Casimir inequalities for a spin-(½, 1, ½) Heisenberg strip with three sites, five squares and four pentagons per cell

Each cell n ∈ ℤ has spins aₙ, bₙ and cₙ of lengths ½, 1 and ½ (ħ = 1), and

H = Σₙ [4 (aₙ·cₙ + aₙ·bₙ₊₁ + bₙ·cₙ₊₁ + cₙ·aₙ₊₂) + aₙ·aₙ₊₁ + cₙ·cₙ₊₁].

Bound the ground-state energy per cell, e, in exact rationals by adding angular momenta.

Bounds are rounded outwards (lower ones down, upper ones up), but a fraction's decimal after ≈ is rounded to the nearest. The gap and percentages come from the printed bounds.

Averaged over n, let x = ⟨aₙ·cₙ⟩, y = ⟨aₙ·aₙ₊₁ + cₙ·cₙ₊₁⟩/2, z = ⟨aₙ·bₙ₊₁ + bₙ·cₙ₊₁⟩/2 and u = ⟨cₙ·aₙ₊₂⟩, so that e = 4x + 2y + 8z + 4u. A block here is two groups of spins, with one coupling inside each and one between them. The pairs in a group of total length A add up to [A(A + 1) − Σs(s + 1)]/2, and groups of lengths A ≥ B have a scalar product in [−B(A + 1), AB]. A block's lowest level, averaged over its images under the lattice's symmetries, is a linear inequality on the means, and a linear program combines these.

Single bonds give x ≥ −3/4, y ≥ −3/4, z ≥ −1 and u ≥ −3/4, so e ≥ −3 − 3/2 − 8 − 3 = −31/2 = −15.5.

Blocks of three spins:
- a₁·(c₁ + b₂) ≥ −½×(3/2 + 1), so x + z ≥ −5/4 (the last optimum had −7/4).
- c₁·(a₁ + a₃) ≥ −½×(1 + 1), so x + u ≥ −1 (was −3/2).
- a₁·(a₂ + b₂) ≥ −½×(3/2 + 1), so y + z ≥ −5/4 (was −7/4).
- c₂·(b₁ + a₄) ≥ −½×(3/2 + 1), so z + u ≥ −5/4 (was −7/4).
Then e = 3(x + z) + (x + u) + 2(y + z) + 3(z + u) ≥ −15/4 − 1 − 5/2 − 15/4 = −11. An optimal point is x = −1/2, y = −1/2, z = −3/4, u = −1/2.

Blocks of four spins:
- a₁·(c₁ + a₂ + b₂) ≥ −½×(2 + 1), so x + y + z ≥ −3/2 (was −7/4).
Then e = 2(x + y + z) + 2(x + z) + 4(z + u) ≥ −3 − 5/2 − 5 = −21/2 = −10.5. An optimal point is x = −1/4, y = −1/4, z = −1, u = −1/4. Such blocks of five or six gain nothing in x, y, z and u alone.

Bring in the uncoupled p = ⟨bₙ·aₙ₊₁ + cₙ·bₙ₊₁⟩/2, which must cancel in the end:
- With c₁ + b₂ of length ½ or 3/2, 3 a₁·(c₁ + b₂) + c₁·b₂ is at least −9/4 − 1 = −13/4 or −15/4 + 1/2 = −13/4, so 3x + 3z + p ≥ −13/4.
- a₂·(a₁ + a₃ + b₃) ≥ −½×(2 + 1), so 2y + z ≥ −3/2.
- c₂·(b₁ + c₁ + a₄) ≥ −½×(2 + 1), so y + z + u ≥ −3/2.
- With c₁ + a₃ of length 0 or 1, −b₂·(c₁ + a₃) + c₁·a₃ is at least 0 − 3/4 = −3/4 or −1 + 1/4 = −3/4, so u − 2p ≥ −3/4.
Then e = (4/3)(3x + 3z + p) + (2/3)(2y + z) + (2/3)(y + z + u) + (8/3)(z + u) + (2/3)(u − 2p) ≥ −13/3 − 1 − 1 − 10/3 − 1/2 = −61/6 ≈ −10.1667. An optimal point is x = −1/6, y = −1/4, z = −1, u = −1/4, p = 1/4.

Bring in the uncoupled q = ⟨aₙ·bₙ + bₙ·cₙ⟩/2, r = ⟨aₙ·aₙ₊₂ + cₙ·cₙ₊₂⟩/2 and t = ⟨bₙ·aₙ₊₃ + cₙ·bₙ₊₃⟩/2, which must cancel in the end:
- With a₁ + b₂ and c₁ + a₃ of lengths (½, 0), (½, 1), (3/2, 0) or (3/2, 1), −6 (a₁ + b₂)·(c₁ + a₃) + 4 a₁·b₂ + 3 c₁·a₃ is at least 0 − 4 − 9/4 = −25/4, −3 − 4 + 3/4 = −25/4, 0 + 2 − 9/4 = −1/4 or −9 + 2 + 3/4 = −25/4, so −6x + 4z + 3u − 12p − 6r ≥ −25/4.
- With b₁ + a₂ + a₄ of length 0, 1 or 2, 4 c₂·(b₁ + a₂ + a₄) + b₁·a₂ + b₁·a₄ + a₂·a₄ is at least 0 − 7/4 = −7/4, −4 − 3/4 = −19/4 or −6 + 5/4 = −19/4, so 4x + 4z + 4u + p + r + t ≥ −19/4.
- With a₁ + b₂ and a₂ + a₃ of lengths (½, 0), (½, 1), (3/2, 0) or (3/2, 1), −6 (a₁ + b₂)·(a₂ + a₃) + 4 a₁·b₂ + 3 a₂·a₃ is at least 0 − 4 − 9/4 = −25/4, −3 − 4 + 3/4 = −25/4, 0 + 2 − 9/4 = −1/4 or −9 + 2 + 3/4 = −25/4, so −3y + 4z − 6p − 6q − 6r ≥ −25/4.
- With a₂ + b₂ of length ½ or 3/2, 3 a₁·(a₂ + b₂) + a₂·b₂ is at least −9/4 − 1 = −13/4 or −15/4 + 1/2 = −13/4, so 3y + 3z + q ≥ −13/4.
- b₁·a₄ ≤ ½×1, so t ≤ 1/2.
Then e = (1/45)(−6x + 4z + 3u − 12p − 6r) + (14/15)(4x + 4z + 4u + p + r + t) + (2/15)(3x + 3z + p) + (2/15)(−3y + 4z − 6p − 6q − 6r) + (4/5)(3y + 3z + q) + (29/45)z + (1/5)(z + u) − (14/15)t ≥ −5/36 − 133/30 − 13/30 − 5/6 − 13/5 − 29/45 − 1/4 − 7/15 = −49/5 = −9.8. An optimal point is x = −1/8, y = −3/20, z = −1, u = −1/4, p = 1/8, q = 1/5, r = 1/8, t = 1/2.

All two-group blocks of up to six among nine consecutive spins (ordered a₁, b₁, c₁, a₂, …), with 16 unknowns, give e ≥ −9.7087 from 13 inequalities, a separate certificate that is not printed. The uncoupled p, q, r and t were picked with hindsight, by trying subsets of the means in this program's certificate.

From above, take products of blocks in which two groups at full length are coupled to their least total spin. The projection theorem gives the moments, and a bond between blocks has their product. Periods of 1, 2 and 3 cells were searched.
- Single spins, repeated every three cells: point a₁, c₂, a₃, b₃, c₃ up and b₁, c₁, a₂, b₂ down. Then x = (−2×1/4 + 1/4)/3 = −1/12, y = (−4×1/4 + 2×1/4)/6 = −1/12, z = −1/2 and u = (−2×1/4 + 1/4)/3 = −1/12, so e ≤ −29/6 ≈ −4.8333.
- Pairs, repeated every three cells: couple b₁ with c₂ to total spin ½, pointing down, so that ⟨b₁·c₂⟩ = −1, ⟨bᶻ₁⟩ = −2/3 and ⟨cᶻ₂⟩ = 1/6; likewise b₃ with a₂, pointing up; likewise b₂ with c₃, pointing down; point a₁, a₃ up and c₁ down. Then x = (−1/4 − 1/36 + 1/12)/3 = −7/108, y = (−4×1/12 + 1/4 + 1/36)/6 = −1/108, z = (−3×1/3 − 3×1)/6 = −2/3 and u = (−1/4 + 1/12 − 1/36)/3 = −7/108, so e ≤ −317/54 ≈ −5.8704.
- Up to four spins, repeated every cell: couple a₁ + c₃ (spin 1) with b₂ to a singlet, so that, for example, ⟨a₁·b₂⟩ = −1. Then x = 0, y = 0, z = −1 and u = 0, so e ≤ −8.

Numerically, locally translation-invariant density matrices on 9 spins certify e ≥ −9.311 (0.7 s for the best cluster tried), and a matrix-product state of bond dimension 32 certifies e ≤ −8.605 (3 s). The gap between the rational bounds −9.7087 (from all two-group blocks) and −8 is 1.71, about 20% of |e| ≈ 8.605.

The matrix-product state has x = −0.1327, y = −0.0439, z = −0.9288, u = −0.1391, p = 0.1352, q = 0.0615, r = −0.0217 and t = 0.1518 (uncertified). Its excess over −49/5, which includes its own error, is the sum of each inequality's slack times its multiplier:

inequality | slack | multiplier | product
−6x + 4z + 3u − 12p − 6r ≥ −25/4 | 1.4215 | 1/45 | 0.0316
4x + 4z + 4u + p + r + t ≥ −19/4 | 0.2129 | 14/15 | 0.1987
3x + 3z + p ≥ −13/4 | 0.2007 | 2/15 | 0.0268
−3y + 4z − 6p − 6q − 6r ≥ −25/4 | 1.6165 | 2/15 | 0.2155
3y + 3z + q ≥ −13/4 | 0.3934 | 4/5 | 0.3147
z ≥ −1 | 0.0712 | 29/45 | 0.0459
z + u ≥ −5/4 | 0.1821 | 1/5 | 0.0364
t ≤ 1/2 | 0.3482 | 14/15 | 0.3250

These products, from the rounded means, add up to 1.1946.

With coupling J on the x, z and u bonds, e = Jx + 2y + 2Jz + Ju. Keep to coupled pairs. Other blocks then matter too:
- a₂·(a₁ + a₃) ≥ −½×(1 + 1), so y ≥ −1/2.
- a₂·(a₁ + c₂ + a₃) ≥ −½×(3/2 + 1), so x + 2y ≥ −5/4.
- a₃·(c₁ + a₂ + a₄) ≥ −½×(3/2 + 1), so 2y + u ≥ −5/4.
- a₂·(a₁ + c₂ + a₃ + b₃) ≥ −½×(5/2 + 1), so x + 2y + z ≥ −7/4.
- c₂·(b₁ + c₁ + c₃ + a₄) ≥ −½×(5/2 + 1), so 2y + z + u ≥ −7/4.

J | optimal x, y, z, u | e ≥
0 to 1/2 | −1/4, −1/2, −1/2, −1/4 | −1 − (3/2)J
1/2 to 8 | −1/4, −1/4, −1, −1/4 | −1/2 − (5/2)J